Ground-state bootstrap of a Fermi–Pasta–Ulam–Tsingou chain with fixed ends

On the whole of ℝ², with ħ = 1, H = ½(p_x² + p_y²) + V and
  V = 0.5[x³ + (y − x)³ − y³] + 0.5[x⁴ + (y − x)⁴ + y⁴].
Bound the ground energy E₀ on both sides.

Bounds, including derived ones, are rounded outwards (lower ones down, upper ones up). Widths, growth factors and percentages come from the printed numbers, and keep two significant digits.

Expanded, V = x⁴ − 2x³y + 3x²y² − 2xy³ + y⁴ + 1.5x²y − 1.5xy². The ground state is invariant under (x, y) → (−y, −x). The partial derivatives of V are
  V_x = 4x³ − 6x²y + 6xy² − 2y³ + 3xy − 1.5y²
  V_y = −2x³ + 6x²y − 6xy² + 4y³ + 1.5x² − 3xy
Stationarity, ⟨[H, O]⟩ = 0, gives
  O = xp_x: ⟨p_x²⟩ = 4⟨x⁴⟩ − 6⟨x³y⟩ + 6⟨x²y²⟩ − 2⟨xy³⟩ + 3⟨x²y⟩ − 1.5⟨xy²⟩
  O = p_x: 4⟨x³⟩ − 6⟨x²y⟩ + 6⟨xy²⟩ − 2⟨y³⟩ + 3⟨xy⟩ − 1.5⟨y²⟩ = 0
So E₀ = ⟨ε⟩, with ε = 3x⁴ − 6x³y + 9x²y² − 6xy³ + 3y⁴ + 3.75x²y − 3.75xy².

Every state has ⟨O†O⟩ ≥ 0, and the ground state also has ⟨O†[H, O]⟩ ≥ 0, as O cannot lower its energy. For O = ∂_x + W, with a polynomial W, these are ⟨P⟩ ≥ 0 and ⟨N⟩ ≥ 0, where
  P = xV_x + W² − W_x, N = ½V_xx − 2WV_x + 0.5|∇W|², and likewise in the other variables.

From below:
  O = ∂_x − 0.1 + 1.5x − 0.4y + 0.2x² + 0.4xy − 0.3y²: P₁ = 4.04x⁴ − 5.84x³y + 6.04x²y² − 2.24xy³ + 0.09y⁴ + 0.6x³ + 4.04x²y − 2.72xy² + 0.24y³ + 2.21x² − 1.28xy + 0.22y² − 0.7x − 0.32y − 1.49
  O = ∂_y + 0.1 − 0.4x + 1.5y + 0.3x² − 0.4xy − 0.2y²: P₂ = 0.09x⁴ − 2.24x³y + 6.04x²y² − 5.84xy³ + 4.04y⁴ − 0.24x³ + 2.72x²y − 4.04xy² − 0.6y³ + 0.22x² − 1.28xy + 2.21y² + 0.32x + 0.7y − 1.49
  ε − 0.5P₁ − 0.5P₂ = 0.935x⁴ − 1.96x³y + 2.96x²y² − 1.96xy³ + 0.935y⁴ − 0.18x³ + 0.37x²y − 0.37xy² + 0.18y³ − 1.215x² + 1.28xy − 1.215y² + 0.19x − 0.19y + 1.49
This equals 1.02 + vᵀGv, where the positive pivots of G's Gaussian elimination show that it is a sum of squares:
  v = (y², xy, x², y, x, 1), G = [0.935, −0.98, 0.89, 0.09, −0.11, −0.64; −0.98, 1.18, −0.98, −0.075, 0.07, 0.67; 0.89, −0.98, 0.935, 0.115, −0.09, −0.64; 0.09, −0.075, 0.115, 0.065, −0.03, −0.095; −0.11, 0.07, −0.09, −0.03, 0.065, 0.095; −0.64, 0.67, −0.64, −0.095, 0.095, 0.47], pivots ≈ 0.94, 0.15, 0.073, 0.037, 0.033, 0.0047
Hence E₀ ≥ 1.02.

From above:
  O = ∂_x + 3x − 0.2y: N₃ = −24x⁴ + 37.6x³y − 38.4x²y² + 14.4xy³ − 0.8y⁴ − 18x²y + 10.2xy² − 0.6y³ + 6x² − 6xy + 3y² + 1.5y + 4.52
  O = ∂_y − 0.2x + 3y: N₄ = −0.8x⁴ + 14.4x³y − 38.4x²y² + 37.6xy³ − 24y⁴ + 0.6x³ − 10.2x²y + 18xy² + 3x² − 6xy + 6y² − 1.5x + 4.52
  −ε − 0.15N₃ − 0.15N₄ − 0.02V_x + 0.02V_y = 0.72x⁴ − 1.8x³y + 2.52x²y² − 1.8xy³ + 0.72y⁴ − 0.21x³ + 0.72x²y − 0.72xy² + 0.21y³ − 1.32x² + 1.68xy − 1.32y² + 0.225x − 0.225y − 1.356
This equals −2.13 + vᵀGv:
  v = (y², xy, x², y, x, 1), G = [0.72, −0.9, 0.63, 0.105, −0.15, −0.699; −0.9, 1.26, −0.9, −0.21, 0.21, 0.894; 0.63, −0.9, 0.72, 0.15, −0.105, −0.699; 0.105, −0.21, 0.15, 0.078, −0.054, −0.1125; −0.15, 0.21, −0.105, −0.054, 0.078, 0.1125; −0.699, 0.894, −0.699, −0.1125, 0.1125, 0.774], pivots ≈ 0.72, 0.14, 0.075, 0.016, 0.0029, 0.024
Hence E₀ ≤ 2.13.

Give weight 1 to x and y and weight 2 to each momentum. Both conditions, for all O up to a total weight, and stationarity, for products of two such O, form a semidefinite program in the moments. Its least and greatest ⟨H⟩ bound E₀, and its duals are checked exactly. The width between the bounds is relative to the zero-point energy, E₀ − min V ≈ 1.42.

constraints | free moments | lower | upper | width | seconds
⟨V⟩ with position moments only | 8 | −0.0118 | none | — | 0.02
weight 2, without ⟨O†[H, O]⟩ ≥ 0 | 7 | 1.10 | none | — | 0.02
weight 2 (8 operators) | 9 | 1.10 | 1.98 | 0.62 | 0.04
weight 3 (16 operators) | 19 | 1.3995 | 1.451 | 0.036 | 0.07
weight 4 (30 operators) | 29 | 1.404483 | 1.40518 | 4.9×10⁻⁴ | 0.2
weight 5 (50 operators) | 47 | 1.40450631 | 1.4045077 | 9.8×10⁻⁷ | 0.7
weight 6 (80 operators) | 64 | 1.40450637 | 1.40450639 | 1.4×10⁻⁸ | 2

Trial states give E₀ ≤ 1.53 (Hartree product) and E₀ ≤ 1.40450638 (44 oscillator states a variable). The bootstrap's upper bound passes the first at weight 3.

With constraints left out at weight 4, each bound's distance from the opposite end of the best interval, [1.40450637, 1.40450638], grows by the factor in brackets:

restriction | lower | upper
momenta appear in no product | 1.390 (×620) | 1.94 (×790)
no O above weight 2 mixes variables | 1.386 (×790) | 1.454 (×73)
⟨O†O⟩ only without momenta | 1.19 (×9200) | 1.52 (×170)
⟨O†[H, O]⟩ ≥ 0 only to weight 3, stationarity kept | 1.4003 (×180) | 1.451 (×69)
⟨O†O⟩ only to weight 3 | 1.4018 (×120) | 1.422 (×26)

The same constraints bound other means. The further columns are uncertified.

mean of | certified at weight 4 | a loose optimum at weight 2, without ⟨O†[H, O]⟩ ≥ 0 | Hartree product state
x | [0.02569, 0.02607] | 0.032 | 0.056
x² | [0.30247, 0.30303] | 0.37 | 0.25
xy | [0.09157, 0.09222] | 0.092 | −0.0032
x⁴ | [0.25480, 0.25513] | 0.22 | 0.17
p_x² | [0.94296, 0.94341] | 0.75 | 1.02

The covariance of x and y is in [0.09222, 0.09290], so they are correlated. The variance of x is at least 0.301, so the dipole sum rule makes its polarizability at least 4 × 0.301² ≥ 0.362. A Gaussian with variances 0.24 and 0.24, centred at (0.05, −0.05), gives E₀ ≤ 1.542, above the best upper bound by 9.7% of the zero-point energy.